Ising model on the hcp lattice: how to share the energy among clusters

The infinite hcp lattice consists of the integer points (x, y, z) with x − y ≡ 0 mod 3 for even z and x − y ≡ 1 mod 3 for odd z, with metric R² = x² + xy + y² + 2z². Each site has a spin σ = ±1, and H = Σ J σᵢσⱼ − Σ h σᵢ, counting each pair once, with couplings labelled by symmetry class.

class | R² | example | pairs per site
1 | 3 | (0,0,0) to (1,1,0), Δz = 0 | 3
1′ | 3 | (0,0,0) to (1,0,1), Δz = ±1 | 3
2 | 6 | (0,0,0) to (0,2,1) | 3

Bound the ground-state energy per site, E₀, for (J₁, J₁′, J₂, h) = (4, −3, −1, 8), (4, 2, −2, 29) and (5, −2, 3, 19).

With spatial averages M = ⟨σ⟩ and C = ⟨σᵢσⱼ⟩, the energy per site is E = 3J₁C₁ + 3J₁′C₁′ + 3J₂C₂ − hM. If a cluster's energy ε averages to E over its symmetry images, then E₀ ≥ min ε. Equal shares divide each coefficient by the number of such terms in the cluster. Optimized shares, from a linear program, move weight between terms that are congruent under the lattice's symmetries. Consistent marginals also allow differences of congruent products that are not in H, which average to zero too. Every bound is checked exactly on all states. The clusters need not be nested, and a site's letter also stands for its value.

sites | cluster | terms in M, C₁, C₁′, C₂ | states up to symmetry
6 | a (0,0,0), b (1,1,0), c (−1,2,0), d (1,0,1), e (−1,1,1), f (0,2,1) | 6, 6, 6, 3 | 13
8 | a (1,0,−1), b (1,−2,0), c (2,−1,0), d (0,0,0), e (3,0,0), f (1,1,0), g (−1,2,0), k (1,0,1) | 8, 9, 6, 6 | 60
9 | a (0,0,0), b (1,1,0), c (−1,2,0), d (1,0,1), e (−1,1,1), f (0,2,1), g (0,0,2), k (1,1,2), l (−1,2,2) | 9, 9, 12, 6 | 74
10 | a (2,−1,0), b (0,0,0), c (3,0,0), d (1,1,0), e (−1,2,0), f (2,2,0), g (0,3,0), k (1,0,1), l (2,1,1), m (0,2,1) | 10, 15, 9, 6 | 208
13 | a (1,0,−1), b (2,1,−1), c (0,2,−1), d (2,−1,0), e (0,0,0), f (3,0,0), g (1,1,0), k (−1,2,0), l (2,2,0), m (0,3,0), o (1,0,1), p (2,1,1), r (0,2,1) | 13, 18, 18, 12 | 872

The 6-site cluster can be checked by hand. The table below lists its states up to symmetry, with their sums of the terms in M, C₁, C₁′, C₂, and their energies.
For (4, −3, −1, 8), equal shares for (M, C₁, C₁′, C₂) are (−4/3, 2, −3/2, −1), which gives ε₁ ≥ −26/3.
For (4, 2, −2, 29), equal shares are (−29/6, 2, 1, −2), which gives ε₂ ≥ −65/3.
For (5, −2, 3, 19), equal shares are (−19/6, 5/2, −1, 3), which gives ε₃ ≥ −49/3.

abcdef | sums of its terms | 6ε₁ | 6ε₂ | 6ε₃
++++++ | 6, 6, 6, 3 | −48 | −102 | −6
+++++− | 4, 2, 2, 1 | −32 | −92 | −40
++++−− | 2, 2, −2, −1 | 32 | −34 | −14
+++−−− | 0, 6, −6, −3 | 144 | 72 | 72
++−++− | 2, −2, 2, −1 | −52 | −58 | −98
++−+−− | 0, −2, 2, −3 | −24 | 24 | −96
++−−++ | 2, −2, −2, 3 | −40 | −130 | −2
++−−+− | 0, −2, −2, 1 | −12 | −48 | 0
++−−−− | −2, 2, −2, −1 | 64 | 82 | 62
+−−+−− | −2, −2, 2, −1 | −20 | 58 | −22
+−−−−+ | −2, −2, −2, 3 | −8 | −14 | 74
+−−−−− | −4, 2, 2, 1 | 32 | 140 | 112
−−−−−− | −6, 6, 6, 3 | 48 | 246 | 222

For (4, −3, −1, 8), take σ = +1 everywhere. Its moments (M, C₁, C₁′, C₂) are (1, 1, 1, 1), so E₀ ≤ −8. The table gives a lowest state of each cluster under equal shares, and its lower bounds. Gaps, in brackets, are relative to the ordering energy (a uniformly random configuration’s energy minus this one’s), 8. Consistent marginals gain nothing over optimized shares on these clusters. An entry “same” repeats the bound to its left.

sites | lowest state | equal | optimized
6 | ++−++− | −26/3 (8.3%) | same
8 | +++−−+++ | −12 (50%) | −8
9 | ++−++−++− | −26/3 (8.3%) | same
10 | +++−++++++ | −10 (25%) | −8
13 | ++++++−++++++ | −114/13 (9.6%) | −8

So E₀ = −8. On 8 sites equal shares pick +++−−+++, which, averaged over the cluster's symmetries, gives ⟨c⟩ = 1/3 but ⟨a⟩ = 1, although these are congruent.

For (4, 2, −2, 29), take σ = −1 only at (0,0,0), (0,2,1), with periods (0,0,2), (2,2,0), (−2,4,0) (8-site cell, D0₁₉ order). Its moments are (1/2, 0, 0, 1), so E₀ ≤ −41/2. Gaps, in brackets, are relative to the ordering energy, 41/2. Consistent marginals gain nothing over optimized shares on these clusters.

sites | lowest state | equal | optimized
6 | ++−−++ | −65/3 (5.7%) | same
8 | +++−+−++ | −53/2 (29%) | −41/2
9 | ++−−++++− | −65/3 (5.7%) | same
10 | +++−++++++ | −124/5 (21%) | −41/2
13 | ++++++−++++++ | −319/13 (20%) | −41/2

So E₀ = −41/2.

For (5, −2, 3, 19), take σ = −1 only where x + y + z ≡ 0 mod 2 (4-site cell). Its moments are (0, −1/3, 1/3, −1), so E₀ ≤ −16. Gaps, in brackets, are relative to the ordering energy, 16. Consistent marginals gain nothing over optimized shares on these clusters.

sites | lowest state | equal | optimized
6 | ++−++− | −49/3 (2.1%) | same
8 | +−++−+−+ | −99/4 (55%) | −16
9 | ++−+−−++− | −163/9 (13%) | −49/3 (2.1%)
10 | ++−+−+−++− | −242/15 (0.83%) | −16
13 | ++−−+−+−+−++− | −227/13 (9.1%) | −16

So E₀ = −16. On 8 sites equal shares pick +−++−+−+, which gives ⟨cd⟩ = 1 but ⟨bc⟩ = −1.

The linear programs for the two largest clusters took 0.1 s on 10 sites and 0.4 s on 13 sites.